The third gap of the optical superlattice −3 cos 2x − 4 cos 4x

An atom on the infinite line has H = −d²/dx² + V with V = −3 cos 2x − 4 cos 4x, of period π, in recoil units. Bound the gap between bands 3 and 4.

Bounds are rounded outwards (lower ones down, upper ones up). Percentages, and bounds on the gap for this V, come from the printed numbers.

V is even, so by Floquet theory gap n lies between the levels aₙ and bₙ that grow out of cos nx and sin nx. Here they are a₃ and b₃, of antiperiod π. Adding the amplitudes gives V ≥ v = −7.

a₃ is the second level among cos x, cos 3x, cos 5x, …, where
V cos x = −1.5 cos x − 3.5 cos 3x − 2 cos 5x
V cos 3x = −3.5 cos x − 1.5 cos 5x − 2 cos 7x
V cos 5x = −2 cos x − 1.5 cos 3x − 1.5 cos 7x − 2 cos 9x
V cos 7x = −2 cos 3x − 1.5 cos 5x − 1.5 cos 9x − 2 cos 11x
Twice the mean of f(H − E)g, for f and g up to cos 7x, is the matrix

  [−0.5 − E, −3.5, −2, 0]
  [−3.5, 9 − E, −1.5, −2]
  [−2, −1.5, 25 − E, −1.5]
  [0, −2, −1.5, 49 − E]

At E = 10.009 its pivots in Gaussian elimination (exact in sign) are −10.5, 0.157, 10.9 and −0.0334. As two are negative, min–max gives a₃ < 10.009. On the omitted waves H − E ≥ q² + v − E, where q ≥ 9 is the wave number. So the Schur complement is at least the matrix minus Σ uuᵀ/(q² + v − E), with u each wave's column of couplings. For the lower bound take E = 10.008:

omitted | u | denominator
cos 9x | (0, 0, −2, −1.5) | 81 − 7 − 10.008 = 63.992
cos 11x | (0, 0, 0, −2) | 121 − 7 − 10.008 = 103.992

The entries that change are
(3, 3): 14.992 − 4/63.992 ≈ 14.9295
(3, 4): −1.5 − 3/63.992 ≈ −1.5469
(4, 4): 38.992 − 2.25/63.992 − 4/103.992 ≈ 38.9184

The pivots become −10.5, 0.158, 10.9 and 0.101. As only one is negative, a₃ ≥ 10.008.

b₃ is the second level among sin x, sin 3x, sin 5x, …, where
V sin x = 1.5 sin x + 0.5 sin 3x − 2 sin 5x
V sin 3x = 0.5 sin x − 1.5 sin 5x − 2 sin 7x
V sin 5x = −2 sin x − 1.5 sin 3x − 1.5 sin 7x − 2 sin 9x
V sin 7x = −2 sin 3x − 1.5 sin 5x − 1.5 sin 9x − 2 sin 11x
Up to sin 7x the matrix is

  [2.5 − E, 0.5, −2, 0]
  [0.5, 9 − E, −1.5, −2]
  [−2, −1.5, 25 − E, −1.5]
  [0, −2, −1.5, 49 − E]

At E = 8.762 its pivots are −6.26, 0.278, 6.97 and −0.101. As two are negative, b₃ < 8.762. For the lower bound take E = 8.76:

omitted | u | denominator
sin 9x | (0, 0, −2, −1.5) | 81 − 7 − 8.76 = 65.24
sin 11x | (0, 0, 0, −2) | 121 − 7 − 8.76 = 105.24

The entries that change are
(3, 3): 16.24 − 4/65.24 ≈ 16.1787
(3, 4): −1.5 − 3/65.24 ≈ −1.5460
(4, 4): 40.24 − 2.25/65.24 − 4/105.24 ≈ 40.1675

The pivots become −6.26, 0.280, 6.98 and 0.127. As only one is negative, b₃ ≥ 8.76.

So 1.246 ≤ a₃ − b₃ ≤ 1.249. With other numbers of waves in each sector:

waves | b₃ | a₃ | uncertainty/gap | time
2 | [8.64, 9.04] | [9.96, 10.16] | 48% | 2 ms
3 | [8.73, 8.88] | [9.98, 10.11] | 22% | 8 ms
4 | [8.7603, 8.7618] | [10.00826, 10.00892] | 0.17% | 2 ms
5 | [8.76047, 8.76060] | [10.00830, 10.00842] | 0.020% | 6 ms
6 | [8.76047908, 8.76047969] | [10.00831488, 10.00831521] | 7.5×10⁻⁵% | 2 ms

The gap therefore lies in [1.24783519, 1.24783613].

Perturbatively, a₃ − b₃ is about twice the amplitude for scattering from wave number −3 to 3. Keeping only forward steps:
−3 → −1 → 1 → 3: (−1.5)×(−1.5)×(−1.5)/(8×8) ≈ −0.0527
−3 → −1 → 3: (−1.5)×(−2)/8 ≈ 0.375
−3 → 1 → 3: (−2)×(−1.5)/8 ≈ 0.375
Twice their sum is about 1.39, which is 1.11 times the true value.

Changing one amplitude:

amplitude of cos 4x | a₃ − b₃
4 | [−1.32, −1.31]
0 | [−0.101, −0.100]
−2 | [0.610, 0.611]
−4 | [1.24, 1.25]
−8 | [2.16, 2.17]
−12 | [2.79, 2.80]

The change of sign proves that gap 3 closes for some amplitude between −2 and 0.